Exactly solvable pieces for the spin-1/2 Heisenberg model on a planar tiling (3¹²; 3².4.3².4; 3².4²; 4³), J = (1, 1, 1, 1)

Spins 1/2 sit on an infinite planar tiling with the polygons (3¹²; 3².4.3².4; 3².4²; 4³) around its vertices. Its 2D cell has twelve sites (A, B1 to B3, C1 to C6, D1, D2), and B1(−1,1) is B1 shifted by (−1,1) cells. Each cell's 30 bonds form four symmetry classes:
class 1, J₁ = 1: A–B1, A–B1(−1,1), A–B2, A–B2(0,1), A–B3, A–B3(−1,0) (making a connected net)
class 2, J₂ = 1: B1–C1, B1–C2, B1–C5, B1–C6(0,−1), B2–C2, B2–C3(0,−1), B2–C4(−1,0), B2–C5(−1,0), B3–C1, B3–C3, B3–C4, B3–C6 (making a connected net)
class 3, J₃ = 1: C1–D1, C2–D2(0,−1), C3–D2, C4–D1, C5–D1, C6–D2 (making three-arm stars)
class 4, J₄ = 1: A–C1, A–C2, A–C3, A–C4(−1,0), A–C5(−1,1), A–C6(−1,0) (making six-arm stars)
H = Σ J Sᵢ·Sⱼ counts each bond once, with ħ = 1. Bound the ground-state energy per site, e.

Decimal bounds are rounded outwards (lower ones down, upper ones up). Gaps and percentages come from the printed numbers.

Let cₖ be the mean of ⟨S·S⟩ over class k. The classes have 1/2, 1, 1/2 and 1/2 bonds per site, so e = (1/2)c₁ + c₂ + (1/2)c₃ + (1/2)c₄. An operator inequality on a small piece, averaged over its symmetry copies, constrains c₁, c₂, c₃ and c₄ in any state. Minimizing e under such constraints gives a lower bound. A piece's sites are numbered as listed, and a sum of spins shares its letter with its quantum number.

Single bonds allow −3/4 ≤ c₁, c₂, c₃, c₄ ≤ 1/4, so e ≥ −15/8, with the optimum c = (−3/4, −3/4, −3/4, −3/4).

Stars.
(a) On the three-arm star {D1, C1, C4, C5}, K = S₂+S₃+S₄ and T = S₁+K give S₁·K = (1/2)T(T+1) − (1/2)K(K+1) − 3/8, with minimum −5/4 at (K, T) = (3/2, 1) (next −3/4 at (1/2, 0), then 1/4 at (1/2, 1)). Its three bonds of class 3 give 3c₃ ≥ −5/4, which the last optimum's −9/4 violates.
(b) On the six-arm star {A, C1, C2, C3, C4(−1,0), C6(−1,0), C5(−1,1)}, K = S₂+…+S₇ and T = S₁+K give S₁·K = (1/2)T(T+1) − (1/2)K(K+1) − 3/8, with minimum −2 at (K, T) = (3, 5/2) (next −3/2 at (2, 3/2), then −1 at (1, 1/2)). Its six bonds of class 4 give 6c₄ ≥ −2, which the last optimum's −9/2 violates.
(c) The six-arm star {B1, A, C1, C2, C5, C6(0,−1), A(1,−1)} has the levels of (b). Its bonds 1–2, 1–7 (class 1) and 1–3, 1–4, 1–5, 1–6 (class 2) give 2c₁ + 4c₂ ≥ −2, which the last optimum's −9/2 violates.
By (a), (b) and (c), e = (1/6)(3c₃) + (1/12)(6c₄) + (1/4)(2c₁ + 4c₂) ≥ −5/24 − 1/6 − 1/2 = −7/8, now at c = (−1/4, −3/8, −5/12, −1/3).

Simplices.
(d) On the triangle {A, B3, C1}, T = S₁+S₂+S₃ gives S₁·S₂ + S₁·S₃ + S₂·S₃ = (1/2)T(T+1) − 9/8, with minimum −3/4 at T = 1/2 (next 3/4 at 3/2). Its bonds 1–2 (class 1), 2–3 (class 2) and 1–3 (class 4) give c₁ + c₂ + c₄ ≥ −3/4, which the last optimum's −23/24 violates.
The new optimum also rests on a piece of an earlier kind.
(e) On the four-arm star {B1, C1, C2, C5, C6(0,−1)}, K = S₂+S₃+S₄+S₅ and T = S₁+K give S₁·K = (1/2)T(T+1) − (1/2)K(K+1) − 3/8, with minimum −3/2 at (K, T) = (2, 3/2) (next −1 at (1, 1/2), then 0 at (0, 1/2)). Its four bonds of class 2 give 4c₂ ≥ −3/2, which the last optimum's −3/2 just meets.
By (a), (e) and (d), e = (1/6)(3c₃) + (1/8)(4c₂) + (1/2)(c₁ + c₂ + c₄) ≥ −5/24 − 3/16 − 3/8 = −37/48, now at c = (−1/4, −3/8, −5/12, −1/8).

Complete multipartite pieces gain nothing, as c = (−1/4, −3/8, −5/12, −1/8) still satisfies all 3 inequalities kept for these pieces, which aren't listed here.

Pieces with weighted inner bonds.
(f) On the 7-site piece {B1, A, C1, C2, A(1,−1), C5, C6(0,−1)}, K = S₃+S₄, L = S₂+K, M = S₆+S₇, N = S₅+M, P = L+N and T = S₁+P give 3S₁·P + S₅·M + S₂·K = (3/2)T(T+1) − (3/2)P(P+1) + (1/2)N(N+1) − (1/2)M(M+1) + (1/2)L(L+1) − (1/2)K(K+1) − 15/8, with minimum −5 at (K, L, M, N, P, T) = (1, 1/2, 1, 1/2, 1, 1/2), (1, 1/2, 1, 3/2, 2, 3/2) and (1, 3/2, 1, 3/2, 3, 5/2) (next −4 at (0, 1/2, 1, 1/2, 1, 1/2) and (0, 1/2, 1, 3/2, 2, 3/2)), up to swapping like groups of sites. Its bonds 1–2, 1–5 (class 1), 1–3, 1–4, 1–6, 1–7 (class 2) and 2–3, 2–4, 5–6, 5–7 (class 4), counted with their weights, give 6c₁ + 12c₂ + 4c₄ ≥ −5, which the last optimum's −13/2 violates.
By (a), (b) and (f), e = (1/6)(3c₃) + (1/36)(6c₄) + (1/12)(6c₁ + 12c₂ + 4c₄) ≥ −5/24 − 1/18 − 5/12 = −49/72, now at c = (−1/12, −19/72, −5/12, −1/3).

Trial states give upper bounds.
Point the spins in a plane, with A at 0°, B1 at 105°, B2 at 105°, B3 at 105°, C1 at 255°, C2 at 255°, C3 at 255°, C4 at 255°, C5 at 255°, C6 at 255°, D1 at 75°, D2 at 75° in every cell. Then c₁ = (1/4)cos 105°, c₂ = (1/4)cos 150°, c₃ = (1/4)cos 180° and c₄ = (1/4)cos 105°, so e ≤ −0.4062.
Put C1, C2, C3, C4, C5 and C6 down and A, B1, B2, B3, D1 and D2 up in every cell. Then 0 of 6, 12 of 12, 6 of 6 and 6 of 6 bonds are antiparallel, so c = (1/4, −1/4, −1/4, −1/4) and e ≤ −3/8 = −0.375.
On each antiparallel bond, with i up and j down, now apply exp(−2iθ SˣᵢSʸⱼ), and write s = sin θ, u = cos θ. These gates commute, and a partner of spin S shortens a site's mean spin by u^(2S). Summing 2S over a site's partners gives m = 6 (A), 4 (B1, B2, B3, C1, C2, C3, C4, C5, C6) and 3 (D1, D2). With g = uᵐ⁻¹, a gated bond's ⟨S·S⟩ is multiplied by gᵢgⱼ + s(gᵢ + gⱼ), and any other's by u^(2S) for each partner that its ends don't share:
  c₁ = (1/4)u⁶
  c₂ = −(1/4)u⁶ − (1/2)su³
  c₃ = −(1/4)u⁵ − (1/4)su² − (1/4)su³
  c₄ = −(1/4)u⁸ − (1/4)su³ − (1/4)su⁵
At s = 0.31, c ≈ (0.1846, −0.3178, −0.3308, −0.2937) and e ≤ −0.5377.
Or isolate the braced square {A, B2, C2, C4(−1,0)} and the squares {B1, D1, C1, C5} and {B3, D2, C3, C6}, repeated in every cell. Rotation-averaged ground states make all other bonds vanish. On {A, B2, C2, C4(−1,0)}, K = S₃+S₄ and T = S₁+S₂+K give S₁·S₂ + S₁·K + S₂·K = (1/2)T(T+1) − (1/2)K(K+1) − 3/4, with minimum −7/4 at (K, T) = (1, 0). On {B1, D1, C1, C5}, K = S₁+S₂, L = S₃+S₄ and T = K+L give K·L = (1/2)T(T+1) − (1/2)L(L+1) − (1/2)K(K+1), with minimum −2 at (K, L, T) = (1, 1, 0). So e ≤ (−7/4 − 2 × 2)/12 = −23/48 < −0.4791.

Each row keeps the pieces above it, except in the last column. Gaps run from the exact fractions above to the −0.5377 of the gated state, relative to its magnitude.
pieces added | inequalities kept for these pieces (the strongest for each left side) | e ≥ | gap | e ≥ from these and single bonds
single bonds | 8 | −1.8750 | 249% | −1.8750
stars | 20 | −0.8750 | 63% | −0.8750
simplices | 1 | −0.7709 | 43% | −1.1250
complete multipartite pieces | 3 | −0.7709 | 43% | −1.3750
pieces with weighted inner bonds | 47 | −0.6806 | 27% | −0.7450
The last column also rests on:
  2c₂ + 2c₄ ≥ −2, from equal weights on the square {A, B1, C1, C2} (opposite corners first)
  2c₁ + 2c₂ ≥ −2, from equal weights on the square {A, C1, B1, B3} (opposite corners first)
  9c₁ + 2c₂ + 3c₄ ≥ −4, from weights 3 (1–2, 1–3, 1–4, 1–5) and 1 (3–4, 3–5) on the 5-site piece {A, B2, C1, B1, B3}
  2c₁ + 6c₂ + 3c₃ + 3c₄ ≥ −4, from weights 3 (1–2, 1–3, 1–4, 1–5) and 1 (3–4, 3–5) on the 5-site piece {C1, D1, A, B1, B3}
  for simplices, e = (1/2)c₂ + (1/2)c₃ + (1/2)(c₁ + c₂ + c₄) ≥ −3/8 − 3/8 − 3/8 = −9/8
  for complete multipartite pieces, e = (1/2)c₃ + (1/4)(2c₂ + 2c₄) + (1/4)(2c₁ + 2c₂) ≥ −3/8 − 1/2 − 1/2 = −11/8
  for pieces with weighted inner bonds, e = (1/50)c₃ + (1/25)(−c₄) + (1/50)(9c₁ + 2c₂ + 3c₄) + (4/25)(2c₁ + 6c₂ + 3c₃ + 3c₄) ≥ −3/200 − 1/100 − 2/25 − 16/25 = −149/200
Of the inequalities kept in all rows together, 61 aren't printed above, as no bound in the table needs them.

So −0.6806 ≤ e ≤ −0.5377. The gated state leaves slack 0.2576 in (a), 0.2378 in (b) and 1.1192 in (f). Multiplied by 1/6, 1/36 and 1/12, that is 30%, 5% and 65% of the gap of 0.1429. With e ≤ −0.5377, single bonds and the lettered inequalities force −0.375 ≤ c₂ ≤ 0.092; −0.417 ≤ c₃ ≤ −0.130; c₄ ≥ −0.334.

Varying J₄ alone needs no new inequality. The bound is then a broken line:
J₄ | optimal c | e ≥
0 to 2/3 | (−1/4, −3/8, −5/12, 1/4) | −17/24 + (1/8)J₄
2/3 to 2 | (−1/12, −19/72, −5/12, −1/3) | −37/72 − (1/6)J₄